H₂⁺ at a bond length of 4 in a spheroidal cavity: a short moment bootstrap, with its complete proof

An electron moves around two fixed nuclei on the z axis: A, of charge 1, at z = −2, and B, of charge 1, at z = 2. Its distances are a from A and b from B. A hard wall confines it to a + b ≤ 8. E is the ground-state energy. In atomic units, without the constant Coulomb energy between A and B,
  H = −∇²/2 + V, with V = −1/a − 1/b.
A large variational calculation gives a computed E, which guides the searches but is not used in the proofs. The task is to bound E from both sides without a basis set, by a proof that can be checked by hand.

Use the prolate spheroidal coordinates λ = (a + b)/4 and μ = (a − b)/4, and let p = λ² − μ², so that 1 ≤ λ ≤ 2, −1 ≤ μ ≤ 1 and V = −λ/p. The lowest state is unique and has no nodes, so it is a function of λ and μ that is even in μ. With Δ = ∇²,
  |∇λ|² = (λ² − 1)/(4p), |∇μ|² = (1 − μ²)/(4p), ∇λ·∇μ = 0, Δλ = λ/(2p), Δμ = −μ/(2p).

Let ψ be the lowest state, ⟨X⟩ the mean of X with weight |ψ|², and g = ∇ ln ψ. For any function f, ⟨f(H − E)⟩ = 0, which after integrating by parts reads
  ⟨f|g|²/2 + f(V − E) − Δf/4⟩ = 0.
For any vector field Y, integrating by parts gives
  ⟨Y·g + div Y/2⟩ = 0,
where div(h∇v) = ∇h·∇v + hΔv. Here Y and ∇f must stay bounded near the charges, have no jumps, and grow at most like a power, so that no boundary term is left. The bootstrap keeps a few of these identities, forgets that they come from a wave function, and allows any probability distribution of the configuration and of g that satisfies them. The bound is the lowest energy of any allowed distribution. An identity that this distribution already satisfies can't improve it alone. One that it violates may not either, if other distributions tie with it. To prove a bound, add the identities with multipliers, so that f and Y become sums. Completing the square in g gives
  ⟨f(V − E) − Δf/4 + div Y/2 − |Y|²/(2f)⟩ ≤ 0, provided that f ≥ 0.
So if the function in these brackets is nowhere negative with E₀ in place of E, then (E − E₀)⟨f⟩ ≥ 0, and E ≥ E₀. “Proved” means that this was verified rigorously for all configurations by Bernstein subdivision. Proved bounds are rounded outwards. Limits are for ε → 0⁺, and a vanishing probability can still add to a mean that is large there. The distributions are rounded, so they meet even the kept identities only to within about 3% of their terms.

Each round scans a list of 15 simple identities for single additions, taking each f with its matching Y. It also looks for groups, by adding all the identities up to some degree and, if they gain, dropping the least useful in turn. It sets aside additions that gain too little, are numerically doubtful, or would make more than 6 identities in all. Of the rest it keeps the one with the largest estimate of ln(old gap/new gap)/(n + 1), even if another has a better bound. Here n is the number of identities added, and the gap is to the computed E. Any other additions shown are picked afterwards, and only if their bounds are worse and don't nearly tie. The tests on the distributions also come afterwards, and play no part in the choice.

Start with (1) and (2):
  (1) f = 1: ⟨|g|²⟩/2 − ⟨λ/p⟩ − E = 0.
  (2) Y = ∇λ: ⟨∇λ·g⟩ + ⟨λ/p⟩/4 = 0.
With f = 1 and Y = 4∇λ, E ≥ −2 is proved.
The allowed distribution with the lowest energy is about this one (computed), which no wave function has:
  probability 1 at λ = 2, μ = 1 (at the wall, on the axis, 2.0 from B), with g = −4∇λ
  probability 6.7ε at λ = 1 + ε, μ = 1 (at B), with g = −4∇λ

Round 1. Some of the candidate identities, tested on this distribution with E = −2:
  (3) Y = λ∇λ: ⟨λ∇λ·g⟩ + 3⟨λ²/p⟩/8 − ⟨1/p⟩/8 = 0.
    Here the left side is −2.00 + 1.76 − 0.46 ≈ −0.70.
  (4) Y = μ∇μ: ⟨μ∇μ·g⟩ + ⟨1/p⟩/8 − 3⟨μ²/p⟩/8 = 0.
    Here the left side is 0 + 0.46 − 1.38 ≈ −0.92.
  (5) Y = λ²∇λ: ⟨λ²∇λ·g⟩ + ⟨λ³/p⟩/2 − ⟨λ/p⟩/4 = 0.
    Here the left side is −4.00 + 3.01 − 1.00 ≈ −1.99.
  (6) f = λ²: ⟨λ²|g|²⟩/2 + ⟨1/p⟩/8 − 3⟨λ²/p⟩/8 − ⟨λ³/p⟩ − E⟨λ²⟩ = 0.
    Here the left side is 8.00 + 0.46 − 1.76 − 6.02 + 8.00 ≈ 8.68.
Adding identities to those kept so far would give (computed):
  (3): no gain (meaning under about 1% of what is left to gain)
  (4): E ≥ −0.86
  (5): no gain
  (5) and (6): no gain
Keep (4). With f = 1 and Y = 2.35∇λ − 2μ∇μ, E ≥ −0.857 is proved.
The allowed distribution with the lowest energy is about this one (computed), which no wave function has:
  probability 1 at λ = 1.236, μ = 0.8 (0.87 from B), with g = −2.35∇λ + 1.6∇μ

Round 2. Some of the candidate identities, tested on this distribution with E = −0.857:
  (7) f = λ: ⟨λ|g|²⟩/2 − ⟨λ/p⟩/8 − ⟨λ²/p⟩ − E⟨λ⟩ = 0.
    Here the left side is 0.67 − 0.17 − 1.72 + 1.06 ≈ −0.16.
  (3) as above.
    Here the left side is −0.432 + 0.645 − 0.141 ≈ 0.072.
  (8) Y = μ³∇μ: ⟨μ³∇μ·g⟩ + 3⟨μ²/p⟩/8 − 5⟨μ⁴/p⟩/8 = 0.
    Here the left side is 0.083 + 0.270 − 0.288 ≈ 0.065.
  (9) Y = λμ∇μ: ⟨λμ∇μ·g⟩ + ⟨λ/p⟩/8 − 3⟨λμ²/p⟩/8 = 0.
    Here the left side is 0.160 + 0.174 − 0.334 ≈ 0.000.
Adding identities to those kept so far would give (computed):
  (3) and (7): E ≥ −0.848
  (8): E ≥ −0.817
  (9): no gain
Keep (8). The optimum is near f = 1 and Y = 2.27∇λ + (0.709μ³ − 2.48μ)∇μ.
One more round was tried, but did not end in a better proved bound. The best bound proved along the way, by Bernstein subdivision, is E ≥ −0.819, with f = 1 and Y = 2.27∇λ + (0.7μ³ − 2.47μ)∇μ.

For a short proof, settle for E₀ = −0.83. Try larger and larger scales for the multipliers, rounding them to whole numbers one at a time and optimizing the rest again. The shortest proof found has f = 10 and Y = 23∇λ + (7μ³ − 25μ)∇μ. Then
  Δf = 0
  div Y = −(25 − 46λ − 96μ² + 35μ⁴)/(4p)
  |Y|² = 529(λ² − 1)/(4p) + (1 − μ²)(7μ³ − 25μ)²/(4p)
  U = f(V − E₀) − Δf/4 + div Y/2 = 0.025(332p − 5(25 + 34λ − 96μ² + 35μ⁴))/p
No term of f is negative, so it remains to show that 2fU ≥ |Y|². Multiply by D = 20(λ² − μ²), which is positive:
  2DU = −125 − 170λ + 332λ² + 148μ² − 175μ⁴
  D|Y|² = −2645 + 2645λ² + 3125μ² − 4875μ⁴ + 1995μ⁶ − 245μ⁸
  N = D(2fU − |Y|²) = 1395 − 1700λ + 675λ² − 1645μ² + 3125μ⁴ − 1995μ⁶ + 245μ⁸
N/(Df²) is lowest near λ = 1.3, μ = 0.63, so try simple squares, including some that are small there, along with factors that can't be negative in any configuration, and choose among them by linear programming:
  N = 56(1 − μ²)(2 − 5μ²)² + 71(4 − 3λ)² + 15(1 − 5μ² + 5μ⁴)²/2 + 30(λ² − 1) + 57(1 − μ²)⁴ + 1/2 + 4λ + 6λ² + 2μ² + μ⁴/2 + 8μ⁶ + μ⁸/2
In the final forms, every term is a product of squares and of factors that are nonnegative in the allowed ranges, so N ≥ 0 everywhere, and E ≥ −0.83.

For an upper bound, try ψ = P, with P equal to (2 − λ) times a polynomial. With the parameters optimized (computed), a constant polynomial gives −0.592. Add up to three more terms, one at a time, for as long as each closes at least 5% of the gap to the computed E and leaves the working short.
For the first of them, seven candidates are tried. The best, and a few of those that do clearly worse, would give:
  μ⁴: −0.627
  λ²: −0.650
  λ: −0.655
Keep λ.
The other six are tried for the next term, and are listed in the same way:
  μ²: −0.706
  λ³: −0.660
  λ²μ²: −0.678
  λμ²: −0.691
  λ²: −0.660
Keep μ².
The other five are tried for the next term, and are listed in the same way:
  μ⁴: −0.707
  λ³: −0.712
  λμ²: −0.716
Keep λμ².

Take S = 0 and P = (2 − λ)(7 − 3λ + 11μ² − 5λμ²). By the variational principle E ≤ ⟨WP² + |∇P|²/2⟩/⟨P²⟩, where ⟨X⟩ is now the mean of X over the allowed region. Here
  W = V + ΔS/2 − |∇S|²/2 = −λ/p
  P² = 196 − 364λ + 253λ² + 616μ² − 78λ³ − 1160λμ² + 9λ⁴ + 818λ²μ² + 484μ⁴ − 256λ³μ² − 924λμ⁴ + 30λ⁴μ² + 661λ²μ⁴ − 210λ³μ⁴ + 25λ⁴μ⁴
  |∇P|²/2 = −(169 − 156λ − 133λ² − 1390μ² + 156λ³ + 3184λμ² − 36λ⁴ − 3070λ²μ² + 2377μ⁴ + 1352λ³μ² − 4116λμ⁴ − 220λ⁴μ² + 2303λ²μ⁴ − 420λ³μ⁴)/(8p)
The volume element is proportional to λ² − μ², with μ from 0 to 1 and λ from 1 to 2. Every integrand is then a polynomial.
With the exact means, ⟨P²⟩ = 2113/525 and ⟨WP² + |∇P|²/2⟩ = −259/90, which proves E ≤ −0.715.

Together, −0.83 ≤ E ≤ −0.715, a window of 0.115.